One electron on the bare nuclei of C₄H₅NO₂ (SMILES OCc1ncco1)

The 12 nuclei of C₄H₅NO₂ are fixed by this idealized Z-matrix, in bohr and degrees:
O1
C2 O1 2.7
C3 C2 2.8 O1 109
N4 C3 2.5 C2 128 O1 20
C5 N4 2.6 C3 104 C2 180
C6 C5 2.6 N4 110 C3 0
O7 C6 2.55 C5 108 N4 0
H8 O1 1.85 C2 106 C3 −25
H9 C2 2.05 O1 108 H8 −145
H10 C2 2.05 O1 108 H8 95
H11 C5 2.05 N4 122 C3 180
H12 C6 2.05 C5 135 N4 180
One nonrelativistic electron in ℝ³ has H = −½Δ − Σ Zᵢ/rᵢ in atomic units. We enclose the deepest levels of this ion, C₄H₅NO₂⁵¹⁺.

Bounds are rounded outwards (lower ones down, upper ones up). Percentages come from the printed numbers.

Near a nucleus Z, the other 11 attract by Φ + U₁ + U₂ + …, where the multipole Uₗ has the angular mean square (Mₗrˡ)²/(2l+1), so M₁ is the field. Its 1s level should be near e = −Z²/2 − Φ. Distances are shown rounded, but all sums use them unrounded.
O1: Φ = 6/2.7 + 6/4.48 + 7/5.31 + 6/7.79 + 6/8.51 + 8/6.87 + 1/1.85 + 2×1/3.86 + 1/9.34 + 1/10.4 ≈ 8.782, so e ≈ −40.782. The fields, 0.82 from C2, 0.30 from C3, 0.29 from H8, 0.25 from N4 and 7 more, combine to M₁ = 1.72; M₂ = 0.359 and M₃ = 0.163.
C2: Φ = 8/2.7 + 6/2.8 + 7/4.77 + 6/6.78 + 6/6.75 + 8/4.66 + 1/3.67 + 2×1/2.05 + 1/8.66 + 1/8.51 ≈ 11.546, so e ≈ −29.546. The fields, 1.1 from O1, 0.77 from C3, 0.37 from O7, 0.31 from N4 and 7 more, combine to M₁ = 1.41; M₂ = 0.361 and M₃ = 0.289.
C3: Φ = 8/4.48 + 6/2.8 + 7/2.5 + 6/4.02 + 6/4.09 + 8/2.62 + 1/4.32 + 2×1/4.01 + 1/5.98 + 1/6.02 ≈ 13.805, so e ≈ −31.805. The fields, 1.2 from O7, 1.1 from N4, 0.77 from C2, 0.40 from O1 and 7 more, combine to M₁ = 0.760; M₂ = 0.740 and M₃ = 0.337.
N4: Φ = 8/5.31 + 6/4.77 + 6/2.5 + 6/2.6 + 6/4.26 + 8/4.28 + 1/4.22 + 1/6.23 + 1/5.85 + 1/4.08 + 1/6.29 ≈ 11.726, so e ≈ −36.226. The fields, 0.96 from C3, 0.89 from C5, 0.44 from O7, 0.33 from C6 and 7 more, combine to M₁ = 1.96; M₂ = 0.539 and M₃ = 0.227.
C5: Φ = 8/7.79 + 6/6.78 + 6/4.02 + 7/2.6 + 6/2.6 + 8/4.17 + 1/6.81 + 1/7.90 + 1/7.76 + 1/2.05 + 1/4.30 ≈ 11.448, so e ≈ −29.448. The fields, 1.0 from N4, 0.89 from C6, 0.46 from O7, 0.37 from C3 and 7 more, combine to M₁ = 1.94; M₂ = 0.559 and M₃ = 0.261.
C6: Φ = 8/8.51 + 6/6.75 + 6/4.09 + 7/4.26 + 6/2.6 + 8/2.55 + 1/8.05 + 1/7.36 + 1/7.62 + 1/4.19 + 1/2.05 ≈ 11.502, so e ≈ −29.502. The fields, 1.2 from O7, 0.89 from C5, 0.39 from N4, 0.36 from C3 and 7 more, combine to M₁ = 2.03; M₂ = 0.592 and M₃ = 0.287.
O7: Φ = 8/6.87 + 6/4.66 + 6/2.62 + 7/4.28 + 6/4.17 + 6/2.55 + 1/6.92 + 1/5.02 + 1/5.52 + 1/6.16 + 1/3.93 ≈ 11.112, so e ≈ −43.112. The fields, 0.92 from C6, 0.87 from C3, 0.38 from N4, 0.35 from C5 and 7 more, combine to M₁ = 1.96; M₂ = 0.507 and M₃ = 0.223.

Cutting space into disjoint balls and their exterior, with Neumann conditions, lowers every level. For a nucleus alone in a ball of radius d, the slopes of hydrogen's regular s and p solutions at Zd give floors, in units of Z²: O (d = 0.7) has its first two levels above −0.503×64 and −0.181×64; N (d = 0.8) has its first two levels above −0.503×49 and −0.181×49; C (d = 0.8) has its first two levels above −0.509×36 and −0.193×36; H (d = 0.5) has no level under −3.056. In C3's ball the others attract by at most Σ Z/(distance − 0.8) ≈ 8/3.68 + 6/2 + 7/1.7 + 6/3.22 + 6/3.29 + 8/1.82 + 1/3.52 + 2×1/3.21 + 1/5.18 + 1/5.22, which rounds up to 18.7. The exterior's potential is harmonic, so it is lowest on some ball's surface. For each ball, here are that attraction, the floors under its first two levels, and the floor under the potential on its surface.
ball | others | first | second | surface
O1 | 10.8 | −43.0 | −22.4 | −22.3
C2 | 15.3 | −33.7 | −22.3 | −22.8
C3 | 18.7 | −37.1 | −25.7 | −26.2
N4 | 15.4 | −40.1 | −24.3 | −24.2
C5 | 15.2 | −33.6 | −22.2 | −22.7
C6 | 15.4 | −33.8 | −22.4 | −22.9
O7 | 14.0 | −46.2 | −25.6 | −25.5
H8 (the worst H) | 15.0 | −18.1 | – | −17.0
So at most 7 levels lie under ρ = −26.2, set by C3's surface, and the ground energy is at least −46.2, against −1352 for the united atom.

With that count, Temple's lower bound lies about σ²/(−26.2 − e) under the energy of a trial function with variance σ². A plain 1s has σ² ≈ M₁²/Z² + 9M₂²/2Z⁴ + 45M₃²/Z⁶. The factor 1 + Σ Uₗ(1/(lZ²) + r/((l+1)Z)), over l ≤ L, cancels those multipoles and gains about 9M₁²/4Z⁴ + 15M₂²/2Z⁶ + 525M₃²/8Z⁸.
O1: σ² ≈ 1.72²/64 + 0.359²/910 + 0.163²/5825 ≈ 0.046, and with every remainder bounded it is at most 0.047, costing 0.047/14.6 = 0.0032. Polarizing gains 0.0016 + 3.7×10⁻⁶ + 1.0×10⁻⁷, and leaves σ² ≤ 0.00022, 2.7×10⁻⁵, 2.1×10⁻⁵ for L = 1, 2, 3.
C2: σ² ≈ 1.41²/36 + 0.361²/288 + 0.289²/1037 ≈ 0.056, and with every remainder bounded it is at most 0.056, costing 0.056/3.35 = 0.017. Polarizing gains 0.0035 + 2.1×10⁻⁵ + 3.3×10⁻⁶, and leaves σ² ≤ 0.00073, 0.00023, 0.00012 for L = 1, 2, 3.
C3: σ² ≈ 0.760²/36 + 0.740²/288 + 0.337²/1037 ≈ 0.018, and with every remainder bounded it is at most 0.019, costing 0.019/5.61 = 0.0034. Polarizing gains 0.0010 + 8.8×10⁻⁵ + 4.4×10⁻⁶, and leaves σ² ≤ 0.0022, 0.00016, 2.9×10⁻⁵ for L = 1, 2, 3.
N4: σ² ≈ 1.96²/49 + 0.539²/534 + 0.227²/2614 ≈ 0.079, and with every remainder bounded it is at most 0.079, costing 0.079/10.0 = 0.0079. Polarizing gains 0.0036 + 1.9×10⁻⁵ + 5.9×10⁻⁷, and leaves σ² ≤ 0.00079, 0.00013, 0.00011 for L = 1, 2, 3.
C5: σ² ≈ 1.94²/36 + 0.559²/288 + 0.261²/1037 ≈ 0.11, and with every remainder bounded it is at most 0.11, costing 0.11/3.25 = 0.034. Polarizing gains 0.0065 + 5.0×10⁻⁵ + 2.7×10⁻⁶, and leaves σ² ≤ 0.0020, 0.00045, 0.00037 for L = 1, 2, 3.
C6: σ² ≈ 2.03²/36 + 0.592²/288 + 0.287²/1037 ≈ 0.12, and with every remainder bounded it is at most 0.12, costing 0.12/3.30 = 0.036. Polarizing gains 0.0072 + 5.6×10⁻⁵ + 3.2×10⁻⁶, and leaves σ² ≤ 0.0023, 0.00055, 0.00045 for L = 1, 2, 3.
O7: σ² ≈ 1.96²/64 + 0.507²/910 + 0.223²/5825 ≈ 0.060, and with every remainder bounded it is at most 0.061, costing 0.061/16.9 = 0.0036. Polarizing gains 0.0021 + 7.4×10⁻⁶ + 1.9×10⁻⁷, and leaves σ² ≤ 0.00037, 4.5×10⁻⁵, 3.4×10⁻⁵ for L = 1, 2, 3.

Lehmann's method treats the 7 functions together: if (H−λ)(H−ρ) is negative on the span of m of them, m levels lie between λ and ρ. Terms between sites are bounded by Cauchy–Schwarz. This and Ritz's upper bounds take 1.0 s of interval arithmetic. The table has each level's enclosure without polarization, its widths before rounding as L grows, and the best enclosure.
level | near | L=0 | widths at L=1, 2, 3 | best | width/Φ
1 | O7 | [−43.1156, −43.1120] | 2×10⁻⁵, 2×10⁻⁶, 2×10⁻⁶ | [−43.114139, −43.114136] | 3×10⁻⁵%
2 | O1 | [−40.7856, −40.7824] | 1×10⁻⁵, 2×10⁻⁶, 1×10⁻⁶ | [−40.784034, −40.784031] | 3×10⁻⁵%
3 | N4 | [−36.2335, −36.2255] | 8×10⁻⁵, 1×10⁻⁵, 9×10⁻⁶ | [−36.229129, −36.229119] | 9×10⁻⁵%
4 | C3 | [−31.8086, −31.8052] | 0.0004, 3×10⁻⁵, 5×10⁻⁶ | [−31.806349, −31.806342] | 5×10⁻⁵%
5 | C2 | [−29.563, −29.545] | 0.0002, 6×10⁻⁵, 3×10⁻⁵ | [−29.54936, −29.54931] | 0.0004%
6 | C6 | [−29.538, −29.501] | 0.0007, 0.0002, 0.0002 | [−29.5091, −29.5089] | 0.002%
7 | C5 | [−29.482, −29.448] | 0.0006, 0.0002, 0.0001 | [−29.4551, −29.4549] | 0.002%

The O levels spread over at least 2.33, from O7 up to O1. The C levels spread over at least 2.35, from C3 up to C5. To more digits C6's e is in [−29.5016707, −29.5016706], so level 6 lies between 0.00722 and 0.00743 below it. The balls' −46.2 was 7.2% too low.